Raising a lower bound with many small moment matrices: two C–C π bonds of the molecule CC#CC(C)C with its C2–C3 bond stretched to 2.45 Å

The molecule C₆H₁₀ (SMILES CC#CC(C)C, with its heavy atoms numbered from the left), with its C2–C3 bond stretched from 1.20 to 2.45 Å. We keep 4 electrons in 4 localized RHF/6-31G orbitals, and freeze the other 42. Filled in the mean field: 1 = πz(C2–C3), 2 = π(C2–C3). Empty: 3 = πz*(C2–C3), 4 = π*(C2–C3).

Let a_p and b_p remove an up and a down electron from orbital p, and E_pq = a_p†a_q + b_p†b_q. Then H = Σ h_pq E_pq + ½ Σ (pq|rs) (E_pq E_rs − δ_qr E_ps) is defined by these rounded integrals, with h_pq = h_qp and (pq|rs) = (qp|rs) = (rs|pq). Any others are set to zero. That can drop small repulsion integrals, apart from their mean field, which we add to h. With that and the rounding, this H is only a model of the active space. Energies are in millihartree.
h11 = −1247, h22 = −1246, h33 = −1194, h44 = −1192, h13 = −48, h24 = −48
(11|11) = 363, (11|22) = 336, (11|33) = 380, (11|44) = 352, (22|22) = 363, (22|33) = 352, (22|44) = 379, (33|33) = 415, (33|44) = 382, (44|44) = 414
(12|12) = 14, (13|13) = 168, (14|14) = 13, (23|23) = 13, (24|24) = 167, (34|34) = 16
(11|13) = 17, (11|24) = 14, (22|13) = 16, (22|24) = 19, (33|13) = −16, (33|24) = −13, (44|13) = −15, (44|24) = −17
(12|34) = 14, (13|24) = 141, (14|23) = 13

E₀ is the lowest energy of this finite-basis H for N↑ = 2 up and N↓ = 2 down electrons. Write u_p = a_p†a_p and d_p = b_p†b_p for the occupations. ⟨H⟩ is linear in the moments, the expectation values of normal-ordered products, which make up the reduced density matrices (RDMs). As H is real, we can take the state to be real, so that a product and its adjoint have the same moment. We also average every state over exchanging up and down, so that ⟨d1⟩ = ⟨u1⟩ and so on. Minimizing ⟨H⟩ over all values of the moments that meet a chosen set of necessary conditions is a semidefinite program, and gives a lower bound (the variational 2-RDM method, or bootstrap).

The N-representability conditions that we impose are:
- Sum rules: ⟨(N↑ − 2)X⟩ = ⟨(N↓ − 2)X⟩ = 0, where X is 1, a_p†a_q or b_p†b_q.
- Box bounds: a product of occupations has a moment between 0 and 1, and any other moment is within ±0.5.
- ⟨A†A⟩ ≥ 0 for each single operator A that is a product of one or two creators or annihilators.
- The square O†O has ⟨O†O⟩ ≥ 0 for every real combination O of the operators in a chosen basis, so that their moment matrix ⟨A†B⟩ is positive semidefinite. It has a block for each way of changing N↑ and N↓, up to exchanging them: a†a (with b†b and 1), a†b, aa, ba, a†a†, a†b†, a and a†. Complete blocks give the P (pair), Q (hole pair) and G (particle–hole) conditions.

This H is small enough to diagonalize, so we do that first. To make a trial state, we take the main kets of the exact lowest state, and optimize and round their amplitudes. This trial state, which we don't normalize, gives an upper bound. In its kets, pq creates the singlet pair a_p†b_q† + a_q†b_p†, and pp creates a_p†b_p†.
ψ = 50|11 22⟩ − 22|11 44⟩ − 22|22 33⟩ + 14|33 44⟩ + 11|12 34⟩ + 2|13 24⟩ − |11 24⟩ − |13 22⟩
Its energy is U ≈ −3140.029. The orbitals hold 1.57, 1.57, 0.43 and 0.43 electrons. By the gap we mean U minus the lower bound, and by a gain or loss a rise or fall of the lower bound. We also solve with complete blocks beforehand, and use that bound and E₀ to judge our progress and decide when to stop.

We start with an empty basis. The bound is then −5381.

Small matrices are cheaper than large ones, so instead of enlarging that basis we now choose small sets of operators of one type, and require each set's own moment matrix to be positive semidefinite. Sets may overlap. A step can start a new set, extend one, or merge two, and its cost is the number of new entries below the diagonal. At each step we look for moves that would rule out the current minimizer, and shortlist them by cheap estimates that use ψ. We try each candidate by solving again, and keep the one that gains most for its cost. Those that we show or work through are picked afterwards: the best of each sort of move, and a random sample of the others. Choices are made before rounding, and ties or very near ties are broken arbitrarily. Gains, losses and computed bounds follow from the rounded gaps, so a very small gain or loss shows as zero. Moments, matrix entries, weights and other diagnostics are each rounded from unrounded values, so they can disagree in the last digits, or show as zero when small. Numbers are computed in floating point unless they are called proved. Proved bounds are rounded outwards, and the windows between them come from the printed numbers. By the minimizer we mean the optimal moments, taken near their analytic centre if they aren't unique.

Steps 1 to 21, showing only what we keep:
step | gap | choice | cost | gain
1 | 2241 | start {a1†a3, a2†a4} | 1 | 254
2 | 1987 | add b1†b3 to {a1†a3, a2†a4} | 2 | 306
3 | 1681 | add b4†b2 to {a1†a3, a2†a4, b1†b3} | 3 | 364
4 | 1317 | start {a1†b4, a3†b2} | 1 | 55
5 | 1262 | start {a1†b4†, a3†b2†} | 1 | 80
6 | 1182 | add b2†b4 to {a1†a3, a2†a4, b1†b3, b4†b2} | 4 | 221
7 | 961 | start {a2†b4, a4†b4} | 1 | 47
8 | 914 | start {a1†b4, a3†b4} | 1 | 54
9 | 860 | start {a2†a1, a2†a3} | 1 | 34
10 | 826 | start {a2†a4, u3, b2†b4} | 3 | 80
11 | 746 | add b3†b1 to {a2†a4, u3, b2†b4} | 3 | 90
12 | 656 | start {b1a1, b3a3} | 1 | 32
13 | 624 | start {a1†b3†, a2†b4†} | 1 | 25
14 | 599 | start {a3†a2, b4†b1} | 1 | 20
15 | 579 | start {b2a1, b3a4} | 1 | 18
16 | 561 | add a2†b3† to {a1†b4†, a3†b2†} | 2 | 33
17 | 528 | start {a3†b3, a4†b4} | 1 | 14
18 | 514 | add u4 to {a1†a3, a2†a4, b1†b3, b2†b4, b4†b2} | 5 | 73
19 | 441 | add b4a4 to {b1a1, b3a3} | 2 | 28
20 | 413 | start {a1†b1, a2†b2} | 1 | 13
21 | 400 | start {a1†a2, b2†b1} | 1 | 11

The dual solution is a certificate: it writes ⟨H⟩ as the bound plus nonnegative terms, such as weighted squares. A term's slack is its value in ψ, so the slacks add up to the gap and show where the bound, or ψ, falls short. In a tight certificate, an operator's square can therefore have a large weight only if the operator nearly annihilates ψ. A certificate's split into squares isn't unique, so squares that we quote in different places can come from different splits.

Step 22. The gap is 389. We try 25 candidates, and show 6.
Slack in each block or other part of the certificate, leaving out any that rounds to zero: box bounds 44, single operators 8, a†a 246, a†b 32, ba 50, a†b† 9.
Terms with most slack, taking at most one from each block: the square of a1†a3 + 0.99 a2†a4 + 0.99 b1†b3 + 0.99 b4†b2 + … with weight 169 has 113; the square of b3†b1 + 0.94 b2†b4 + 0.84 a2†a4 − 0.66 u3 with weight 97 has 92.
The minimizer has ⟨a1†b4†b1a4⟩ = −0.5 (0.01 in ψ; coefficient 26 in ⟨H⟩, counting every term with this moment), ⟨u1d4⟩ = 0.20, ⟨u2d3⟩ = 0.27, ⟨a1†b4†b3a2⟩ = −0.23 and ⟨a1†b4†b2a3⟩ = −0.23. For O = b4a1 + b1a4 + 0.6 b3a2,
⟨O†O⟩ = 2⟨u1d4⟩ + 0.36⟨u2d3⟩ + 2⟨a1†b4†b1a4⟩ + 1.2⟨a1†b4†b3a2⟩ + 1.2⟨a1†b4†b2a3⟩ = 0.40 + 0.10 − 1.00 − 0.28 − 0.28 = −1.06, against 0.21 in ψ.
candidate | a violated O | ⟨O†O⟩ | in ψ | cost | gain
add a3†a1 to {a1†a3, a2†a4, u4, b1†b3, b2†b4, b4†b2} | b1†b3 + 0.9 a3†a1 − 0.8 u4 + 0.6 a1†a3 | −0.68 | 0.37 | 6 | 64
add a4†b1† to {a1†b4†, a2†b3†, a3†b2†} | a1†b4† + a4†b1† + 0.8 a2†b3† | −1.1 | 0.19 | 3 | 20
start {a1†b1, a1†b3} | a1†b1 − 0.6 a1†b3 | −0.46 | 0.11 | 1 | 2
start {a1†b1, a4†b4} | a1†b1 − 0.7 a4†b4 | −0.51 | 0.091 | 1 | 11
start {b4a1, b3a2, b1a4} | b4a1 + b1a4 + 0.6 b3a2 | −1.1 | 0.21 | 3 | 16
start {a1†b1†, a1†b3†} | a1†b3† + 0.6 a1†b1† | −0.46 | 0.075 | 1 | 2
We start {a1†b1, a4†b4}.

Step 23. The gap is 378. We try 26 candidates, and show 6.
candidate | a violated O | ⟨O†O⟩ | in ψ | cost | gain
merge {a2†a4, u3, b2†b4, b3†b1} and {a1†a3, a2†a4, u4, b1†b3, b2†b4, b4†b2} | a1†a3 + 0.9 b3†b1 − 0.8 u4 + 0.6 b1†b3 − 0.1 b4†b2 | −0.66 | 0.38 | 8 | 52
add a3†a1 to {a1†a3, a2†a4, u4, b1†b3, b2†b4, b4†b2} | b1†b3 + 0.9 a3†a1 − 0.8 u4 + 0.6 a1†a3 | −0.65 | 0.37 | 6 | 58
add a4†b2† to {a1†b3†, a2†b4†} | a1†b3† + 0.6 a4†b2† | −0.24 | 0.029 | 2 | 4
start {a2†b3, a3†b2} | a2†b3 − a3†b2 | −0.46 | 0.70 | 1 | 6
start {a2†b2†, a3†b3†} | a2†b2† + 0.7 a3†b3† | −0.39 | 0.53 | 1 | 7
start {a2†b4†, a3†b1†} | a3†b1† + 0.6 a2†b4† | −0.24 | 0.029 | 1 | 1
We add a3†a1 to {a1†a3, a2†a4, u4, b1†b3, b2†b4, b4†b2}.

Step 24. The gap is 320. We try 22 candidates, and show 8.
The off-diagonal moments that lower the minimizer's energy most, relative to ψ, are ⟨a1†a4†a3a2⟩ = 0.23 (−0.10 in ψ; coefficient −508 in ⟨H⟩), ⟨a1†b3†b1a3⟩ = −0.38 (−0.01 in ψ; coefficient 336 in ⟨H⟩), ⟨a2†b4†b2a4⟩ = −0.36 (−0.01 in ψ; coefficient 334 in ⟨H⟩) and ⟨a1†a2†a4a3⟩ = −0.13 (0.03 in ψ; coefficient 512 in ⟨H⟩).
The minimizer has ⟨a1†b4†b3a2⟩ = −0.36 (−0.12 in ψ; coefficient 56 in ⟨H⟩), ⟨u3u4⟩ = 0.49 (0.05 in ψ), ⟨u1⟩ = 0.50 (0.78 in ψ), ⟨u3⟩ = 0.50 and ⟨u1u2⟩ = 0.49. For O = a2†a1 + b4†b3,
⟨O†O⟩ = [⟨u1⟩ − ⟨u1u2⟩] + [⟨u3⟩ − ⟨u3u4⟩] + 2⟨a1†b4†b3a2⟩ = 0.01 + 0.01 − 0.72 = −0.70, against 0.10 in ψ.
candidate | a violated O | ⟨O†O⟩ | in ψ | cost | gain
add a3†b1† to {a1†b3†, a2†b4†} | a1†b3† + a3†b1† | −0.73 | 0.025 | 2 | 35
start {a1†a2, a4†a3} | a1†a2 + a4†a3 | −1.0 | 0.34 | 1 | 2
start {a2†a1, b4†b3} | a2†a1 + b4†b3 | −0.70 | 0.10 | 1 | 1
start {a3†a4, b1†b2} | a3†a4 + b1†b2 | −0.71 | 0.10 | 1 | 1
start {b3a1, b1a3} | b3a1 + b1a3 | −0.73 | 0.025 | 1 | 18
start {b3a1, b2a4} | b3a1 + 0.7 b2a4 | −0.52 | 0.031 | 1 | 1
start {a1†a3†, a2†a4†} | a1†a3† + a2†a4† | −1.0 | 0.06 | 1 | 2
start {a1†b3†, a3†b1†, a4†b2†} | a1†b3† + 0.7 a3†b1† + 0.6 a4†b2† | −1.1 | 0.03 | 3 | 35
We start {b3a1, b1a3}.

Step 25. The gap is 302. We try 26 candidates, and show 7.
candidate | a violated O | ⟨O†O⟩ | in ψ | cost | gain
add b2a2 to {b1a1, b3a3, b4a4} | b2a2 + 0.8 b3a3 | −0.65 | 0.84 | 3 | 35
start {a4†a3, b1†b2} | a4†a3 + b1†b2 | −0.53 | 0.34 | 1 | 1
start {a1†b3, a2†b4} | a2†b4 − 0.7 a1†b3 | −0.30 | 0.13 | 1 | 8
start {a2†b4, a4†b2} | a2†b4 − a4†b2 | −0.59 | 0.27 | 1 | 9
start {b2a2, b4a4} | b2a2 + b4a4 | −0.59 | 0.21 | 1 | 20
start {a1†a3†, a2†a4†} | a1†a3† + a2†a4† | −1.0 | 0.06 | 1 | 2
start {a2†b2†, a3†b3†} | a2†b2† + 0.6 a3†b3† | −0.43 | 0.43 | 1 | 10
We start {b2a2, b4a4}.

Step 26. The gap is 281.7. We try 25 candidates, and show 6.
Terms with most slack: the square of b3†b1 + 0.94 b2†b4 + 0.84 a2†a4 − 0.78 u3 with weight 82 has 80; the square of b1†b3 + 0.94 a1†a3 + 0.94 a2†a4 + 0.9 b4†b2 + … with weight 144 has 66; the square of a3†a2 + b4†b1 with weight 26 has 33.
candidate | a violated O | ⟨O†O⟩ | in ψ | cost | gain
merge {b1a1, b3a3, b4a4} and {b2a2, b4a4} | b2a2 + b3a3 | −0.50 | 0.90 | 2 | 14.6
add a4†a2 to {a1†a3, a2†a4, a3†a1, u4, b1†b3, b2†b4, b4†b2} | a4†a2 + b4†b2 + 0.9 a1†a3 + 0.9 b1†b3 | −0.75 | 1.4 | 7 | 80.2
add b1a2 to {b2a1, b3a4} | b3a4 + 0.9 b1a2 + 0.8 b2a1 | −0.54 | 0.60 | 2 | 10.4
add b4a3 to {b2a1, b3a4} | b4a3 + 0.9 b3a4 + 0.8 b2a1 | −0.56 | 0.21 | 2 | 8.7
start {a3a1, a4a2} | a3a1 + a4a2 | −1.0 | 0.06 | 1 | 2.0
start {b2a2, b3a3} | b2a2 + b3a3 | −0.50 | 0.90 | 1 | 5.7
We add a4†a2 to {a1†a3, a2†a4, a3†a1, u4, b1†b3, b2†b4, b4†b2}.

Step 27. The gap is 201.5. We try 25 candidates, and show 6.
Terms with most slack: the square of u3 − 0.87 b3†b1 − 0.74 a2†a4 − 0.71 b2†b4 with weight 73 has 60; the square of b1†b3 + 0.91 b2†b4 + 0.9 a1†a3 + 0.66 b4†b2 + … with weight 143 has 32.
candidate | a violated O | ⟨O†O⟩ | in ψ | cost | gain
merge {b1a1, b3a3, b4a4} and {b2a2, b4a4} | b3a3 + 0.9 b2a2 | −0.45 | 0.76 | 2 | 15.7
add b2a2 to {b1a1, b3a3, b4a4} | b3a3 + 0.9 b2a2 | −0.45 | 0.76 | 3 | 15.7
add a3†b1† to {a1†b3†, a2†b4†} | a2†b4† + a3†b1† | −0.56 | 0.042 | 2 | 19.0
start {b2†b1, b3†b4} | b2†b1 + b3†b4 | −0.81 | 0.34 | 1 | 1.6
start {a1†a3†, a2†a4†} | a1†a3† + a2†a4† | −1.0 | 0.06 | 1 | 2.0
start {a2†b2†, a3†b3†} | a2†b2† + 0.7 a3†b3† | −0.53 | 0.53 | 1 | 8.2
We add a3†b1† to {a1†b3†, a2†b4†}.

Step 28. The gap is 182.5. We try 24 candidates, and show 7.
Off the diagonal, the energy is lowered most by ⟨a1†a4†a3a2⟩ = 0.06 (−0.10 in ψ; coefficient −508 in ⟨H⟩), ⟨a1†b3†b1a3⟩ = −0.18 (−0.01 in ψ; coefficient 336 in ⟨H⟩), ⟨a1†b4†b2a3⟩ = −0.11 (−0.02 in ψ; coefficient 564 in ⟨H⟩) and ⟨d2a2†a4⟩ = −0.5 (−0.01 in ψ; coefficient 76 in ⟨H⟩).
candidate | a violated O | ⟨O†O⟩ | in ψ | cost | gain
merge {a1†b4, a3†b2} and {a1†b4, a3†b4} | a3†b2 + a3†b4 | −0.85 | 0.74 | 1 | 5.7
merge {b1a1, b3a3, b4a4} and {b2a2, b4a4} | b3a3 + 0.9 b2a2 | −0.60 | 0.76 | 2 | 24.3
add b3†b2 to {a2†a1, a2†a3} | a2†a3 + 0.9 b3†b2 | −0.81 | 0.60 | 2 | 12.3
add b2a2 to {b1a1, b3a3, b4a4} | b3a3 + 0.9 b2a2 | −0.60 | 0.76 | 3 | 24.3
add b3a3 to {b2a2, b4a4} | b3a3 + 0.9 b2a2 | −0.60 | 0.76 | 2 | 9.0
start {a2†a3, b3†b2} | a2†a3 + 0.9 b3†b2 | −0.81 | 0.60 | 1 | 12.3
start {a1†a3†, a2†a4†} | a1†a3† + a2†a4† | −1.0 | 0.06 | 1 | 2.0
We start {a2†a3, b3†b2}.

Step 29. The gap is 170.2. We try 24 candidates, and show 8.
The minimizer has ⟨d2a2†a4⟩ = −0.5 (−0.01 in ψ; coefficient 76 in ⟨H⟩), ⟨u2d2⟩ = 0.23 (0.73 in ψ) and ⟨u2d4⟩ = 0.07. For O = b4a2 + 0.9 b2a2,
⟨O†O⟩ = ⟨u2d4⟩ + 0.81⟨u2d2⟩ + 1.8⟨d2a2†a4⟩ = 0.07 + 0.19 − 0.90 = −0.64, against 0.59 in ψ.
candidate | a violated O | ⟨O†O⟩ | in ψ | cost | gain
merge {b1a1, b3a3, b4a4} and {b2a2, b4a4} | b1a1 + 0.8 b2a2 | −0.41 | 1.2 | 2 | 13.0
add b1a2 to {b2a1, b3a4} | b3a4 + 0.9 b2a1 + 0.7 b1a2 | −0.45 | 0.51 | 2 | 10.0
add b3a3 to {b3a1, b1a3} | b3a3 − 0.8 b3a1 − 0.8 b1a3 | −0.84 | 0.17 | 2 | 9.1
start {a1†a4, b3†b2} | a1†a4 + 0.8 b3†b2 | −0.45 | 0.21 | 1 | 2.3
start {a3†a2, b1†b4} | b1†b4 + 0.8 a3†a2 | −0.45 | 0.21 | 1 | 2.3
start {b2a2, b4a2} | b4a2 + 0.9 b2a2 | −0.64 | 0.59 | 1 | 6.3
start {a1†b1†, a1†b3†} | a1†b1† + 0.9 a1†b3† | −0.72 | 0.17 | 1 | 0.7
start {a1†b1†, a2†b2†} | a1†b1† + a2†b2† | −0.79 | 0.33 | 1 | 6.0
We merge {b1a1, b3a3, b4a4} and {b2a2, b4a4}.

Step 30. The gap is 157.2. We try 25 candidates, and show 5.
candidate | a violated O | ⟨O†O⟩ | in ψ | cost | gain
merge {a1†b4, a3†b2} and {a1†b4, a3†b4} | a3†b4 + 0.9 a3†b2 | −0.73 | 0.62 | 1 | 5.5
add d3 to {a1†a3, a2†a4, a3†a1, a4†a2, u4, b1†b3, b2†b4, b4†b2} | u4 + 0.9 a4†a2 − 0.8 d3 + 0.5 b2†b4 | −0.38 | 0.54 | 8 | 40.9
add a1†a4 to {a2†a3, b3†b2} | a1†a4 − a2†a3 | −1.0 | 0.16 | 2 | 5.0
start {a3†a2, b1†b4} | b1†b4 + 0.8 a3†a2 | −0.41 | 0.21 | 1 | 2.4
start {b2a2, b4a2} | b4a2 + 0.8 b2a2 | −0.57 | 0.47 | 1 | 7.5
We start {b2a2, b4a2}.

Step 31. The gap is 149.7. We try 22 candidates, and show 7.
Terms with most slack: the square of u3 − 0.85 b3†b1 − 0.72 a2†a4 − 0.68 b2†b4 with weight 75 has 59; the square of b1†b3 + 0.91 b2†b4 + 0.89 a1†a3 + 0.71 a2†a4 + … with weight 137 has 31.
candidate | a violated O | ⟨O†O⟩ | in ψ | cost | gain
merge {a1†b4, a3†b2} and {a1†b4, a3†b4} | a3†b2 + 0.9 a3†b4 | −0.52 | 0.72 | 1 | 3.3
add d3 to {a1†a3, a2†a4, a3†a1, a4†a2, u4, b1†b3, b2†b4, b4†b2} | d3 − 0.9 a1†a3 − 0.9 a3†a1 − 0.6 b1†b3 − 0.5 b2†b4 | −0.48 | 0.61 | 8 | 38.3
add b1a2 to {b2a1, b3a4} | b1a2 + b3a4 + 0.9 b2a1 | −0.59 | 0.79 | 2 | 10.3
add b3a3 to {b3a1, b1a3} | b3a3 − 0.8 b3a1 − 0.8 b1a3 | −0.91 | 0.17 | 2 | 8.8
start {a1†a4, a2†a3} | a1†a4 − a2†a3 | −1.0 | 0.16 | 1 | 2.0
start {a3†b2, a3†b4} | a3†b2 + 0.9 a3†b4 | −0.52 | 0.72 | 1 | 3.3
start {a3a1, a4a2} | a3a1 + a4a2 | −1.0 | 0.06 | 1 | 2.0
We add b1a2 to {b2a1, b3a4}.

Step 32. The gap is 139.4. We try 22 candidates, and show 6.
Slack by part: box bounds 8, single operators 3, a†a 88, a†b 9, ba 27, a†b† 4.
candidate | a violated O | ⟨O†O⟩ | in ψ | cost | gain
merge {a1†b4, a3†b2} and {a1†b4, a3†b4} | a3†b2 + 0.9 a3†b4 | −0.58 | 0.72 | 1 | 4.9
add a1†a4 to {a2†a3, b3†b2} | a1†a4 − a2†a3 | −1.0 | 0.16 | 2 | 2.7
add b3a3 to {b3a1, b1a3} | b3a3 − 0.8 b3a1 − 0.8 b1a3 | −0.88 | 0.17 | 2 | 10.5
start {a3†b2, a3†b4} | a3†b2 + 0.9 a3†b4 | −0.58 | 0.72 | 1 | 4.3
start {a3a1, a4a2} | a3a1 + a4a2 | −1.0 | 0.06 | 1 | 2.0
start {a1†a3†, a2†a4†} | a1†a3† + a2†a4† | −1.0 | 0.06 | 1 | 2.0
We add b3a3 to {b3a1, b1a3}.

We stop here to keep the program small. We end with 18 sets and 63 entries, for which the bound is −3268.9 and the gap is 128.9:
set | loss if removed
a2†a1, a2†a3 | 0.7
a2†a4, u3, b2†b4, b3†b1 | 68.6
a3†a2, b4†b1 | 0.0
a1†a2, b2†b1 | 0.0
a1†a3, a2†a4, a3†a1, a4†a2, u4, b1†b3, b2†b4, b4†b2 | 816
a2†a3, b3†b2 | 1.2
a1†b4, a3†b2 | 0.0
a2†b4, a4†b4 | 0.0
a1†b4, a3†b4 | 9.2
a3†b3, a4†b4 | 8.5
a1†b1, a2†b2 | 0.0
a1†b1, a4†b4 | 8.2
b1a1, b2a2, b3a3, b4a4 | 108.5
b2a2, b4a2 | 7.6
b2a1, b1a2, b3a4 | 35.9
b3a1, b1a3, b3a3 | 10.5
a1†b4†, a2†b3†, a3†b2† | 33.6
a1†b3†, a2†b4†, a3†b1† | 44.7
Merging all the sets of each type would take 224 entries and leave a gap of 55.3.

Completing every block, which gives all of P, Q and G, would leave a gap of 9.77. Adding the T1 and T2 conditions as well, ⟨O†O + OO†⟩ ≥ 0 for every cubic O, would leave 4.11.

For a proof in whole numbers, we take the conditions that we chose, and leave out operators or split blocks wherever that loses little. We then search for whole numbers near their sum-of-squares certificate for ⟨H⟩, by lattice reduction and simulated annealing. Each Gram matrix Z below is given by its lower triangle. It is positive semidefinite, since in Gaussian elimination every pivot is positive, and so Σ Z_AB ⟨A†B⟩ ≥ 0.

u3: 64
a2†a4: −54 46
b2†b4: −52 44 43
b3†b1: −35 30 29 20
Pivots: 64, 0.44, 0.71, 0.1

b1†b3: 143
a1†a3: 120 104
b2†b4: 114 98 97
a2†a4: 107 90 83 84
a3†a1: 106 90 87 78 81
b4†b2: 93 78 72 71 67 63
a4†a2: 64 56 55 47 50 40 33
u4: −42 −33 −31 −31 −29 −29 −16 16
Pivots: 143, 3.3, 4.5, 2.6, 1.3, 0.66, 0.74, 0.45

a1†b4: 34
a3†b4: 20 14
Pivots: 34, 2.2

a4†b4: 25
a3†b3: −16 11
Pivots: 25, 0.76

a1†b1: 16
a4†b4: −13 12
Pivots: 16, 1.4

b3a3: 67
b1a1: 62 61
b4a4: 16 13 56
b2a2: 13 14 41 34
Pivots: 67, 3.6, 51, 0.93

b4a2: 20
b2a2: 12 8
Pivots: 20, 0.80

b3a4: 40
b2a1: 26 19
b1a2: 23 14 14
Pivots: 40, 2.1, 0.35

b3a1: 19
b3a3: −16 16
b1a3: 15 −13 12
Pivots: 19, 2.5, 0.10

a2†b3†: 33
a1†b4†: 28 25
a3†b2†: 13 10 7
Pivots: 33, 1.2, 1.0

a1†b3†: 36
a3†b1†: 33 32
a2†b4†: 28 26 22
Pivots: 36, 1.8, 0.16

Sum rules: (N↑ − 2)(−1561 + 321 u1 + 64 a1†a3 + 323 u2 + 56 a2†a4 + 355 u3 + 357 u4 + 318 d1 + 64 b1†b3 + 321 d2 + 52 b2†b4 + 343 d3 + 395 d4)
Subtract the averages of all these from ⟨H⟩. For example, these coefficients of ⟨H⟩ split as follows:
⟨a1†a4†a3a2⟩: −508 = −508 (a†a)
⟨a1†b4†b3a2⟩: 56 = 56 (a†b†)
⟨a1†a2†a4a3⟩: 512 = 512 (a†a)
⟨a1†b3†b1a3⟩: 336 = 240 (a†a) + 30 (ba) + 66 (a†b†)
⟨a1†b4†b2a3⟩: 564 = 544 (a†a) + 20 (a†b†)
⟨a1†b1†b3a3⟩: 336 = 212 (a†a) + 124 (ba)
⟨a1†b2†b4a3⟩: 564 = 518 (a†a) + 46 (ba)
⟨a1†b2†b3a4⟩: 52 = 52 (ba)
⟨a2†b4†b2a4⟩: 334 = 334 (a†a)
⟨a2†b2†b4a4⟩: 334 = 252 (a†a) + 82 (ba)
The remainder is −3277 + 96⟨u1u3⟩ + 110⟨u2u4⟩ + 20⟨u3u4⟩ + 4⟨d1a1†a3⟩ + 4⟨d1a2†a4⟩ + 4⟨a1†a3†a4a2⟩, which by the box bounds is at least −3283.
So E₀ ≥ −3283. The computed bound was −3268.9, so this shorter proof gives up 14.1.

With the trial state, we have proved −3283.0 ≤ E₀ ≤ −3140.0, a window of 143.0. Our earlier diagonalization gave E₀ ≈ −3140.5, so the lower bound is off by 142.5 and the upper by 0.5.